Stability against breakup of charges (+3, +2, −1, −2, −2) of masses (3, 3, 1, 1, 1) in a plane

Five point charges move in a continuous plane, with H = Σ pᵢ²/2mᵢ + Σᵢ<ⱼ qᵢqⱼ/rᵢⱼ and ħ = 1. Particles 1 to 5 have charges +3, +2, −1, −2, −2 and masses 3, 3, 1, 1, 1. E is the bottom of the spectrum, at zero total momentum, with identical particles symmetric in space. Labels such as 13 name groups of particles. Is there a bound state, and by how much?

All bounds are rounded outwards (lower ones down, upper ones up), with T rounded up. Percentages come from the printed numbers and, except the first trial function's, are rounded down.

By the HVZ theorem the continuum starts at the lowest breakup into two fragments. A trial energy proves binding only against lower bounds on those. A fragment with no attraction counts as 0, and a pair with attraction −g/r and ν = 1/mᵢ + 1/mⱼ has −2g²/ν. Triples are bounded below by a verified local energy (Barta) or by their pairs, and quadruples by a splitting into triples. Upper bounds come from Gaussians or from their own breakups. Rounded outwards:
13: g = 3, ν = 4/3, energy −13.5
14, 15: g = 6, ν = 4/3, energy −54
23: g = 2, ν = 4/3, energy −6
24, 25: g = 4, ν = 4/3, energy −24
123: [−13.525, −13.500], not shown to be below its pair 13
124, 125: [−54.092, −54.000], not shown to be below its pair 14
134, 135: [−56.590, −56.407], at least 4.4% below its pair 14
145: [−72.815, −72.494], at least 34% below its pair 14
234, 235: [−24.066, −24.000], not shown to be below its pair 24
245: [−27.002, −26.730], at least 11% below its pair 24
1234, 1235: [−62.362, −60.000]
1245: [−107.060, −88.529]
1345: [−73.569, −72.494]
2345: [−27.894, −26.730]

The breakups, up to symmetry, are:
fragments | their charges | energy
1245 + 3 | +1, −1 | [−107.060, −88.529]
134 + 25 | 0, 0 | [−80.590, −80.407]
145 + 23 | −1, +1 | [−78.815, −78.494]
234 + 15 | −1, +1 | [−78.066, −78.000]
1345 + 2 | −2, +2 | [−73.569, −72.494]
1234 + 5 | +2, −2 | [−62.362, −60.000]
124 + 35 | +3, −3 | [−54.092, −54.000]
245 + 13 | −2, +2 | [−40.502, −40.230]
2345 + 1 | −3, +3 | [−27.894, −26.730]
123 + 45 | +4, −4 | [−13.525, −13.500]
345 + 12 | −5, +5 | 0
The lowest is 1245 + 3. If the lowest breakup has oppositely charged fragments, their 1/r tail binds them. So it's enough to get below the breakups whose fragments aren't oppositely charged, which lie at or above −80.590 (134 + 25). The fragments 1245 + 3 already do, so the system is bound whatever a trial function gives.

A first trial function is exp(−Σ aᵢⱼrᵢⱼ²), with a₁₃ = 0.50, a₁₄ = a₁₅ = 18, a₂₃ = 1.4, a₂₄ = a₂₅ = 2.5 and the rest zero. Its kinetic energy is Σaν ≈ (0.50 × 4/3 + 2 × 18 × 4/3 + 1.4 × 4/3 + 2 × 2.5 × 4/3) ≈ 57.2. Each ⟨1/r⟩ is √(2π/Ω), where Ω is the pair's resistance in a network of conductances aᵢⱼ: Ω₁₂ = 0.2101, Ω₁₃ = 0.6404, Ω₁₄ = Ω₁₅ = 0.05191, Ω₂₃ = 0.5409, Ω₂₄ = Ω₂₅ = 0.2108, Ω₃₄ = Ω₃₅ = 0.6545, Ω₄₅ = 0.09756. The potential energy is 6 × 5.469 − 3 × 3.132 − 12 × 11.00 − 2 × 3.408 − 8 × 5.460 + 4 × 3.098 + 4 × 8.025 ≈ −114.6. The total, about −57.4, is 46% short of −107.060.

Sums of such Gaussians, symmetrized and with every aᵢⱼ locally optimized as a random search adds terms, under a growing cap on their widths, give in ball arithmetic the upper bounds U. Margins are relative, and rounded down.
Gaussians | U | margin below −107.060 | below −88.529 (no proof) | seconds
1 | −67.1 | −37.4% | −24.3% | 0.03
4 | −82.7 | −22.8% | −6.59% | 0.1
12 | −89.1 | −16.8% | 0.644% | 0.7
35 | −91.007 | −15.0% | 2.79% | 2.1
100 | −91.485 | −14.6% | 3.33% | 6.5
300 | −91.580 | −14.5% | 3.44% | 28

The system is bound, as argued above. But U doesn't get below −107.060, so no least binding energy is proved. A separate splitting of H into triples gives E ≥ −118.68, so the binding energy is at most 30.2.

In the last trial state (⟨1/r⟩ is rounded so as to raise the energy, and ⟨r⟩ is uncertified):
pairs | qᵢqⱼ | ⟨1/r⟩ | ⟨r⟩ | ⟨r⟩ of the pair alone
12 | +6 | 6.0443 | 0.230 | –
13 | −3 | 4.9026 | 0.413 | 0.222
14, 15 | −6 | 13.959 | 0.154 | 0.111
23 | −2 | 4.7844 | 0.411 | 0.333
24, 25 | −4 | 9.0983 | 0.209 | 0.167
34, 35 | +2 | 4.0327 | 0.434 | –
45 | +4 | 7.2551 | 0.223 | –
Its potential energy is thus V ≤ −183.15, and its kinetic energy is found to be T ≤ 53.106/m₁ + 21.000/m₂ + 3.8803/m₃ + 31.500/m₄ + 31.500/m₅. For other masses the same state, best dilated, gives E ≤ −V²/(4T). That proves binding if it's below each breakup whose fragments don't have opposite charges, since a 1/r tail binds any that do. For a fragment of three or more, lighter particles keep the lower bound, and ones f times as heavy at worst multiply it by f. For example:
change | T | E ≤ | those breakups ≥ | verdict
m₁ × 0.8 | 96.008 | −87.34 | −80.59 (134 + 25) | bound
m₁ × 1.25 | 88.042 | −95.24 | −94.74 (134 + 25) | bound
m₂ × 0.8 | 93.333 | −89.85 | −79.18 (134 + 25) | bound
m₂ × 1.25 | 90.183 | −92.98 | −81.86 (134 + 25) | bound
m₃ × 0.8 | 92.553 | −90.60 | −80.59 (134 + 25) | bound
m₃ × 1.25 | 90.807 | −92.34 | −94.74 (134 + 25) | undecided
m₄ × 0.8 | 99.458 | −84.31 | −80.59 (134 + 25) | bound
m₄ × 1.25 | 85.283 | −98.33 | −94.74 (134 + 25) | bound
m₄ and m₅ × 0.8 | 107.34 | −78.12 | −76.81 (134 + 25) | bound
m₄ and m₅ × 1.25 | 78.983 | −106.17 | −98.98 (134 + 25) | bound